How low can the lattice energy of rigid-ion CaMnO₂ be, over all crystal structures?

Ions are modelled as classical hard spheres with central point charges: Ca²⁺ of radius 1 Å, Mn²⁺ of radius 0.85 Å and O²⁻ of radius 1.4 Å. Two ions that don't overlap have the energy Z_i Z_j/r, with r in Å, so the unit is e²/(4πε₀ Å), about 14.4 eV. The radii only define a model, which needn't reproduce a real compound. Bound E₀, the infimum of the Ewald energy per formula unit over all periodic arrangements with the composition CaMnO₂, at any density and with any cell.

Bounds are rounded outwards (lower ones down, upper ones up), and the separate crystals' energies up. Gaps come from the printed bounds, as does the final percentage saved, which is rounded up.

Onsager spreads each charge over its ion's surface. By Newton's theorem no pair energy changes, and the total with the self-energies Z²/(2R) is a nonnegative field energy. So E₀ ≥ −(4/1 + 4/0.85 + 8/1.4)/2 ≈ −(4 + 4.7059 + 5.7143)/2 ≥ −7.22. Shells of like sign may overlap, since that only lowers their repulsion. So the cations' shells can grow by δ if the anions' shrink by δ. The best δ solves 4/(1 + δ)² + 4/(0.85 + δ)² = 8/(1.4 − δ)², and δ = 0.24 gives E₀ ≥ −(4/1.24 + 4/1.09 + 8/1.16)/2 ≈ −(3.2258 + 3.6697 + 6.8966)/2 ≥ −6.897.

The contact distances are Ca–Ca 2, Ca–Mn 1.85, Ca–O 2.4, Mn–Mn 1.7, Mn–O 2.25, O–O 2.8, and the radius ratios are 0.71 and 0.61. Each structure type (or its antitype) below has its free parameters tuned within a range and is shrunk until ions touch. Only the nearest shells are listed.
type | O around Ca | O around Mn | touching, to 0.5% | volume (Å³) | E, at most
α-NaFeO₂ (c/a = 4.94) | 6 at 2.40, 2 at 3.92 | 6 at 2.25, 6 at 3.97 | Ca–O, Mn–O | 50.1 | −5.999
γ-LiFeO₂ (c/a = 1.94) | 6 at 2.40, 8 at 4.07 | 2 at 2.25, 4 at 2.40 | Ca–O, Mn–O | 53.5 | −5.893
chalcopyrite (c/a = 1.95) | 4 at 2.40, 8 at 4.35–4.36 | 4 at 2.25, 8 at 4.43–4.44 | Ca–O, Mn–O | 77.2 | −5.639
The first is R-3m (hexagonal axes) with a = 3.276 and c/a = 4.94, Ca at (0, 0, 0), Mn at (0, 0, 1/2), O at (0, 0, 0.242). Separate crystals, CaO (rock salt type, −2.9126) + MnO (rock salt type, −3.1067), give −6.019, which is lower.
The α-NaFeO₂ type lies 0.898 above the better smearing bound. No shells overlap in it, so all of that is field energy.

More generally, replace each pair energy by a smooth h_ij(r) that is no larger beyond contact. If the matrix of Fourier transforms ĥ_ij(k) is positive semidefinite, the sum of h over all pairs and self-pairs is a sum of squares over k, so E₀ ≥ −[h_CaCa(0) + h_MnMn(0) + 2h_OO(0)]/2. A semidefinite program takes h_ij as a Gaussian-smoothed pair energy plus a polynomial in r² times a Gaussian, and interval arithmetic verifies it. Its dual is the relaxed optimum, a set of neighbour shells (uncertified, and counted only above 0.02 neighbours) that no crystal need have. Gaps are relative to the best lattice energy found.
method | O touching Ca | O touching Mn | h_CaCa(0), h_MnMn(0), h_OO(0) | lower bound | gap | seconds (per Gaussian width)
ionic radii | – | – | 4.0000, 4.7059, 2.8571 | −7.22 | 20% | –
shifted radii | – | – | 3.2258, 3.6697, 3.4483 | −6.897 | 15% | –
degree 3 | 7.48 | 8.76 | 2.9706, 3.3035, 3.1421 | −6.280 | 4.3% | 0.4
degree 7 | 6.91 | 7.88 | 2.877, 3.277, 3.085 | −6.162 | 2.4% | 0.5
degree 15 | 6.89 | 7.77 | 2.8740, 3.2684, 3.0810 | −6.153 | 2.2% | 1.1
degree 23 | 6.89 | 7.77 | 2.874, 3.268, 3.081 | −6.152 | 2.2% | 2.7
So −6.152 ≤ E₀ ≤ −6.019.

nearest shells | relaxed optimum | α-NaFeO₂ type
Ca around Ca | 1.95 at 3.23, 8.64 at 4.60 | 6 at 3.28, 6 at 5.67
Mn around Ca | 7.18 at 3.03, 4.59 at 4.43 | 6 at 3.29, 6 at 4.65
O around Ca | 6.89 at 2.40, 20 at 4.55 | 6 at 2.40, 2 at 3.92
Mn around Mn | 3.99 at 2.83, 9.88 at 4.25 | 6 at 3.28, 6 at 5.67
O around Mn | 7.77 at 2.25, 22.4 at 4.36 | 6 at 2.25, 6 at 3.97
O around O | 10.3 at 3.01, 13.4 at 4.41 | 3 at 3.09, 6 at 3.28
Without the hard cores between like charges, the gap grows by less than a hundredth of itself.

So forming CaMnO₂ from the separate crystals above can save at most 2.3% of their lattice energy.